Grand potential of free fermions on the CdSO₄ net with two types of bond at T = 1/2

The infinite CdSO₄ net has sites A and B in each cell (r₁,r₂,r₃). With a bare letter meaning cell 0, the bonds of type 1 are the translates of A–A(0,1,0), A–B and A–B(0,0,−1); those of type 2 are the translates of B–B(1,0,0). Spinless fermions hop with the one-particle matrix h, whose elements are −3 on type 1 and −1 on type 2, with site energies −1 on A and 1 on B measured from the chemical potential. With Boltzmann's constant 1, bound W = −T ln 2 − Ω, where Ω is the grand potential per site.

Bounds are rounded outwards (lower ones down, upper ones up), and the gaps between them come from the printed numbers.

Over h's eigenvalues ε, Ω = ⟨ε⟩/2 − T⟨ln 2cosh(ε/2T)⟩. So W is the mean of g(x) = (1/2) ln cosh(√x) over the spectrum of x = h². As a sum of T ln(1 + x/ν²) over Matsubara frequencies ν, g has derivatives of alternating sign. The absolute entries of h map the site weights (4, 3) to (46, 33), at most 23/2 times as much, so x ≤ 529/4.

Summing the squares in a row of hᵏ gives the diagonal of h²ᵏ.
At A, h²: 4×3² + 1² = 37; h⁴: 37² + 8×9² + 2×6² + 4×3² = 2125; h⁶: 2×198² + 2×144² + 73² + 4×54² + 10×27² + 2×18² + 18×9² + 8×3² = 146341.
At B, h²: 2×3² + 3×1² = 21; h⁴: 21² + 6×9² + 4×3² + 2×2² + 2×1² = 973; h⁶: 2×144² + 2×54² + 2×42² + 10×27² + 25² + 4×18² + 14×9² + 10×3² + 2×1² = 61269.

For k = 0, 1, …, the moments mₖ = ⟨xᵏ⟩ begin 1, 29, 1549, 103805, 7841957, 637982509, 54604230205, 4850842872905. The means of (529/4 − x)xᵏ begin 413/4, 9145/4, 404201/4, 23545017/4, 1596465217/4, 119075826441/4.

A Gauss, Radau or Lobatto rule replaces the spectrum by a few weighted nodes with the same moments up to order K, fixing none, one or both ends of x's range as nodes. The others are the roots of a polynomial that is orthogonal under the weight which vanishes at those ends. The rule integrates a Hermite interpolant of g, whose remainder has one sign, so rules with a node at 0 give lower bounds and the others upper bounds.
K = 1: Lobatto gives (413/529) g(0) + (116/529) g(529/4), so W ≥ 1.184.
   Gauss gives g(29), so W ≤ 2.347.
K = 2: Radau gives (708/1549) g(0) + (841/1549) g(1549/29), so W ≥ 1.795.
   Radau gives 0.9377 g(155/7) + (192/3083) g(529/4) ≈ 1.881 + 0.337, so W ≤ 2.218.
K = 3: Lobatto gives 0.38959 g(0) + 0.58746 g(44.20) + 0.022948 g(529/4) ≈ 0 + 1.749 + 0.124, so W ≥ 1.873.
   Gauss, from the roots of 59x² − 4907x + 50912, gives 0.7138 g(12.15) + 0.2862 g(71.02) ≈ 0.997 + 1.107, so W ≤ 2.104.
K = 4: Radau, from the roots of 76368x² − 8327851x + 171464171, gives 0.2814 g(0) + 0.5480 g(27.55) + 0.1706 g(81.50) ≈ 0 + 1.248 + 0.711, so W ≥ 1.959.
   Radau, from the roots of x² − 72.358x + 623.51, gives 0.6487 g(9.999) + 0.34264 g(62.359) + 0.008677 g(529/4) ≈ 0.8014 + 1.2341 + 0.0469, so W ≤ 2.083.

Gaps are relative to the last row's midpoint, W ≈ 2.02, and some odd K are skipped.
K | W ≥ | W ≤ | gap/W
5 | 1.977 | 2.055 | 3.9%
6 | 1.999 | 2.048 | 2.4%
7 | 2.005 | 2.038 | 1.6%
8 | 2.013 | 2.035 | 1.1%
10 | 2.0191 | 2.0287 | 0.48%
12 | 2.0214 | 2.0261 | 0.23%
14 | 2.0225 | 2.0248 | 0.11%
These rules and 14 exact moments took 0.2 s. The high-temperature series begins 29/4 − 1549/24 + 20761/18 − 133313269/5040 ≈ −25355, with growing terms. At K = 8, knowing only x ≤ 529/2 gives W ≤ 2.037, and having no ceiling W ≤ 2.038, which multiply the gap by 1.1 and 1.1.

The derivatives of ½√x tanh(√x/2T) and of √x alternate too. At K = 14, the first gives the energy −2.3384 ≤ ⟨H − μN⟩ ≤ −2.3285 per site, hence for the entropy s = (⟨H − μN⟩ − Ω)/T, 0.061 ≤ s ≤ 0.086. The second gives −2.362 ≤ Ω ≤ −2.334 at T = 0.